A lower bound worked in full for F₂⁺ at 2.2 Å, (5e, 4o)

The bond is stretched from 1.28 to 2.2 Å. H is the Coulomb Hamiltonian of 5 electrons in the 4 natural orbitals of a ²B₂g CASSCF/cc-pVDZ solution, with 6 inner orbitals (2 ag, 2 b₁u, 1 b₂u, 1 b₃u) kept full.

Orbitals (D2h labels; main atomic weights):
1 (b₃g): π*; F 2p 100%
2 (ag): σ; F 2p 100%
3 (b₂g): π*; F 2p 100%
4 (b₁u): σ*; F 2p 100%

With E_pq = Σ_σ a†_pσ a_qσ, and leaving out the constant energy of the nuclei and inner orbitals, H = Σ h_pq E_pq + ½ Σ (pq|rs)(E_pq E_rs − δ_qr E_ps). The integrals below, rounded to whole millihartrees (mEh), define this finite model, whose lower bounds say nothing about the continuum. Those not related to them by permutation symmetry are zero.
h₁₁ = −3391, h₂₂ = −3204, h₃₃ = −3391, h₄₄ = −3182
(11|11) = 604, (22|22) = 604, (33|33) = 607, (44|44) = 641, (11|22) = 554, (11|33) = 556, (11|44) = 571, (22|33) = 555, (22|44) = 620, (33|44) = 572
(12|12) = 24, (13|13) = 25, (14|14) = 26, (23|23) = 24, (24|24) = 366, (34|34) = 26

Enclose its lowest doublet energy E by a trial state and a certificate short enough to check.

Energy bounds are rounded outwards (lower ones down, upper ones up), and floors on eigenvalues and the certificate's constant are rounded down. Gaps come from the printed energies.

The determinant Φ with occupations |2210⟩ has E₀ = 2h₁₁ + 2h₂₂ + h₃₃ + (11|11) + (22|22) + 4(11|22) + 2(11|33) + 2(22|33) − 2(12|12) − (13|13) − (23|23) = −11032. These orthogonal functions have its spin:
E₄₂²Φ/2, with coupling to Φ (24|24) = 366, lies −2h₂₂ + 2h₄₄ − (22|22) + (44|44) − 4(11|22) + 4(11|44) − 2(22|33) + 2(33|44) + 2(12|12) − 2(14|14) + (23|23) − (34|34) = 177 above it
On Φ and these, H − E₀ has the lower triangle [0; 366, 177]. The coefficients 1, −0.79 give E ≤ −11032 − 467.8143/1.6241 ≤ −11320.04. Full CI, which is numerically exact, gives E ≤ −11320.136, so the correlation energy E₀ − E is 288.136 mEh.

On 5 electrons, H is a sum over pairs of K = (h + h′)/4 + v, where h and h′ act on the pair's two electrons and v is their repulsion. A doublet has on average 4 singlet and 6 triplet pairs. Each costs at least K's lowest eigenvalue for its spin (the D condition). The normalized pair 11 has 2×(−3391)/4 + 604 = −1091.5, and 12 has (−3391 − 3204)/4 + 554 ± 24. Here are K's blocks, as rounded lower triangles, each with a floor on its eigenvalues that was proved by exact elimination.
Singlet 11, 22, 33, 44: [−1091.5; 24.0, −998.0; 25.0, 24.0, −1088.5; 26.0, 366.0, 26.0, −950.0] ≥ −1340.8
Singlet 12: at least −1070.8
Singlet 13: −1114.5
Singlet 14: at least −1046.3
Singlet 23: at least −1069.8
Singlet 24: −610.5
Singlet 34: at least −1045.3
Triplet 12: at least −1118.8
Triplet 13: −1164.5
Triplet 14: at least −1098.3
Triplet 23: at least −1117.8
Triplet 24: −1342.5
Triplet 34: at least −1097.3
So E ≥ −4×1340.8 − 6×1342.5 = −13418.2, a gap of 728% of the correlation energy.

Holes give the Q condition. The full shell has the Fock elements F₁₁ = −3391 + 604 + 2×554 − 24 + 2×556 − 25 + 2×571 − 26 = 500, F₂₂ = −3204 + 604 + 2×554 − 24 + 2×555 − 24 + 2×620 − 366 = 444, F₃₃ = −3391 + 607 + 2×556 − 25 + 2×555 − 24 + 2×572 − 26 = 507 and F₄₄ = −3182 + 641 + 2×571 − 26 + 2×620 − 366 + 2×572 − 26 = 567, and the energy tr(h + F) = −11150. Its 3 holes have −F for h and the same repulsion, and form 1.5 singlet and 1.5 triplet pairs.
Singlet 11, 22, 33, 44: [104.0; 24.0, 160.0; 25.0, 24.0, 100.0; 26.0, 366.0, 26.0, 74.0] ≥ −251.6
Singlet 12: 106.0
Singlet 13: 77.5
Singlet 14: 63.5
Singlet 23: 103.5
Singlet 24: 480.5
Singlet 34: 61.0
Triplet 12: 58.0
Triplet 13: 27.5
Triplet 14: 11.5
Triplet 23: 55.5
Triplet 24: −251.5
Triplet 34: 9.0
So E ≥ −11150 − 1.5×251.6 − 1.5×251.5 ≥ −11904.7, a gap of 203%.

Subtracting squares first does better. Let γ_pq = ⟨E_pq⟩ and Γ_pq,rs = Σ_στ ⟨a†_pσ a†_qτ a_sτ a_rσ⟩ = Γ_qp,sr = Γ_rs,pq in a real state, so that ⟨H⟩ = Σ h_pq γ_pq + ½ Σ (pr|qs) Γ_pq,rs. ‖B‖² is ⟨B†B⟩ summed over any spin components, P†_pq = a†_p↑a†_q↓ + a†_q↑a†_p↓ (one term if p = q), and σ_pq = a†_p σ a_q with Pauli's matrices.
s₁ = ‖E₂₄ + 0.77E₄₂‖² = 0.5929γ₂₂ + γ₄₄ + 1.5929Γ₂₄,₄₂ + 1.54Γ₂₂,₄₄
s₂ = ‖P†₃₃ + 0.99P†₁₁ + 0.33P†₄₄ + 0.32P†₂₂‖² = 2.1914 − 0.9801γ₁₁ − 0.1024γ₂₂ − γ₃₃ − 0.1089γ₄₄ + 0.49005Γ₁₁,₁₁ + 0.0512Γ₂₂,₂₂ + 0.5Γ₃₃,₃₃ + 0.05445Γ₄₄,₄₄ + 0.3168Γ₁₁,₂₂ + 0.99Γ₁₁,₃₃ + 0.3267Γ₁₁,₄₄ + 0.32Γ₂₂,₃₃ + 0.1056Γ₂₂,₄₄ + 0.33Γ₃₃,₄₄
s₃ = ‖E₁₃ − 0.79E₃₁‖² = 0.6241γ₁₁ + γ₃₃ + 1.6241Γ₁₃,₃₁ − 1.58Γ₁₁,₃₃
s₄ = ‖σ₄₄ + 0.69σ₂₂ − 0.65σ₁₁ − 0.65σ₃₃‖² = 1.2675γ₁₁ + 1.4283γ₂₂ + 1.2675γ₃₃ + 3γ₄₄ − 1.2675Γ₁₁,₁₁ + 0.897Γ₁₂,₁₂ + 1.794Γ₁₂,₂₁ − 0.845Γ₁₃,₁₃ − 1.69Γ₁₃,₃₁ + 1.3Γ₁₄,₁₄ + 2.6Γ₁₄,₄₁ − 1.4283Γ₂₂,₂₂ + 0.897Γ₂₃,₂₃ + 1.794Γ₂₃,₃₂ − 1.38Γ₂₄,₂₄ − 2.76Γ₂₄,₄₂ − 1.2675Γ₃₃,₃₃ + 1.3Γ₃₄,₃₄ + 2.6Γ₃₄,₄₃ − 3Γ₄₄,₄₄
s₅ = ‖σ₄₄ − 0.73σ₂₂ + 0.38σ₁₁ + 0.38σ₃₃‖² = 0.4332γ₁₁ + 1.5987γ₂₂ + 0.4332γ₃₃ + 3γ₄₄ − 0.4332Γ₁₁,₁₁ + 0.5548Γ₁₂,₁₂ + 1.1096Γ₁₂,₂₁ − 0.2888Γ₁₃,₁₃ − 0.5776Γ₁₃,₃₁ − 0.76Γ₁₄,₁₄ − 1.52Γ₁₄,₄₁ − 1.5987Γ₂₂,₂₂ + 0.5548Γ₂₃,₂₃ + 1.1096Γ₂₃,₃₂ + 1.46Γ₂₄,₂₄ + 2.92Γ₂₄,₄₂ − 0.4332Γ₃₃,₃₃ − 0.76Γ₃₄,₃₄ − 1.52Γ₃₄,₄₃ − 3Γ₄₄,₄₄

In ⟨H⟩ − 183.6s₁ − 45s₂ − 13.2s₃ − 5.4s₄ − s₅, these coefficients change:
constant: −2.1914×45 ≥ −98.62
γ₁₁: −3391 + 0.9801×45 − 0.6241×13.2 − 1.2675×5.4 − 0.4332×1 ≈ −3362.41
γ₂₂: −3204 − 0.5929×183.6 + 0.1024×45 − 1.4283×5.4 − 1.5987×1 ≈ −3317.56
γ₃₃: −3391 + 45 − 13.2 − 1.2675×5.4 − 0.4332×1 ≈ −3366.48
γ₄₄: −3182 − 183.6 + 0.1089×45 − 3×5.4 − 3×1 ≈ −3379.9
Γ₁₁,₁₁: 302 − 0.49005×45 + 1.2675×5.4 + 0.4332×1 ≈ 287.23
Γ₁₂,₁₂: 554 − 0.897×5.4 − 0.5548×1 ≈ 548.6
Γ₁₂,₂₁: 24 − 1.794×5.4 − 1.1096×1 ≈ 13.2
Γ₁₃,₁₃: 556 + 0.845×5.4 + 0.2888×1 ≈ 560.85
Γ₁₃,₃₁: 25 − 1.6241×13.2 + 1.69×5.4 + 0.5776×1 ≈ 13.27
Γ₁₄,₁₄: 571 − 1.3×5.4 + 0.76×1 = 564.74
Γ₁₄,₄₁: 26 − 2.6×5.4 + 1.52×1 = 13.48
Γ₂₂,₂₂: 302 − 0.0512×45 + 1.4283×5.4 + 1.5987×1 ≈ 309.01
Γ₂₃,₂₃: 555 − 0.897×5.4 − 0.5548×1 ≈ 549.6
Γ₂₃,₃₂: 24 − 1.794×5.4 − 1.1096×1 ≈ 13.2
Γ₂₄,₂₄: 620 + 1.38×5.4 − 1.46×1 ≈ 625.99
Γ₂₄,₄₂: 366 − 1.5929×183.6 + 2.76×5.4 − 2.92×1 ≈ 85.53
Γ₃₃,₃₃: 303.5 − 0.5×45 + 1.2675×5.4 + 0.4332×1 ≈ 288.28
Γ₃₄,₃₄: 572 − 1.3×5.4 + 0.76×1 = 565.74
Γ₃₄,₄₃: 26 − 2.6×5.4 + 1.52×1 = 13.48
Γ₄₄,₄₄: 320.5 − 0.05445×45 + 3×5.4 + 3×1 ≈ 337.25
Γ₁₁,₂₂: 24 − 0.3168×45 ≈ 9.74
Γ₁₁,₃₃: 25 − 0.99×45 + 1.58×13.2 ≈ 1.31
Γ₁₁,₄₄: 26 − 0.3267×45 ≈ 11.3
Γ₂₂,₃₃: 24 − 0.32×45 = 9.6
Γ₂₂,₄₄: 366 − 1.54×183.6 − 0.1056×45 ≈ 78.5
Γ₃₃,₄₄: 26 − 0.33×45 = 11.15
Sharing each, unrounded, among its equal moments gives new integrals, and a new K.
Singlet 11, 22, 33, 44: [−1106.75; 9.74, −1040.76; 1.31, 9.60, −1106.68; 11.30, 78.50, 11.15, −1015.45] ≥ −1108.21
Singlet 12: at least −1108.19
Singlet 13: at least −1108.11
Singlet 14: at least −1107.36
Singlet 23: at least −1108.21
Singlet 24: at least −962.85
Singlet 34: at least −1107.38
Triplet 12: at least −1134.60
Triplet 13: at least −1134.64
Triplet 14: at least −1134.32
Triplet 23: at least −1134.62
Triplet 24: at least −1133.91
Triplet 34: at least −1134.34
So E ≥ −98.62 − 4×1108.21 − 6×1134.64 = −11339.30, a gap of 6.7%, and with the short trial state −11339.30 ≤ E ≤ −11320.04.

What each square buys, with the weights optimized afresh each time:
square | E ≥ with those up to it | E ≥ with all but it
s₁ | −11447.4 | −12675
s₂ | −11403.9 | −11447.4
s₃ | −11365.9 | −11400.2
s₄ | −11342.1 | −11365.0
s₅ | −11338.8 | −11342.1

A semidefinite program over all squares of aa, a†a† and a†a (DQG) certifies −11334.86 (a gap of 5.1%, in 0.04 s). Adding T1 and T2′, the sums of two squares of cubic operators whose three-electron terms cancel, gives −11320.159 (a gap of 0.0080%, in 0.1 s).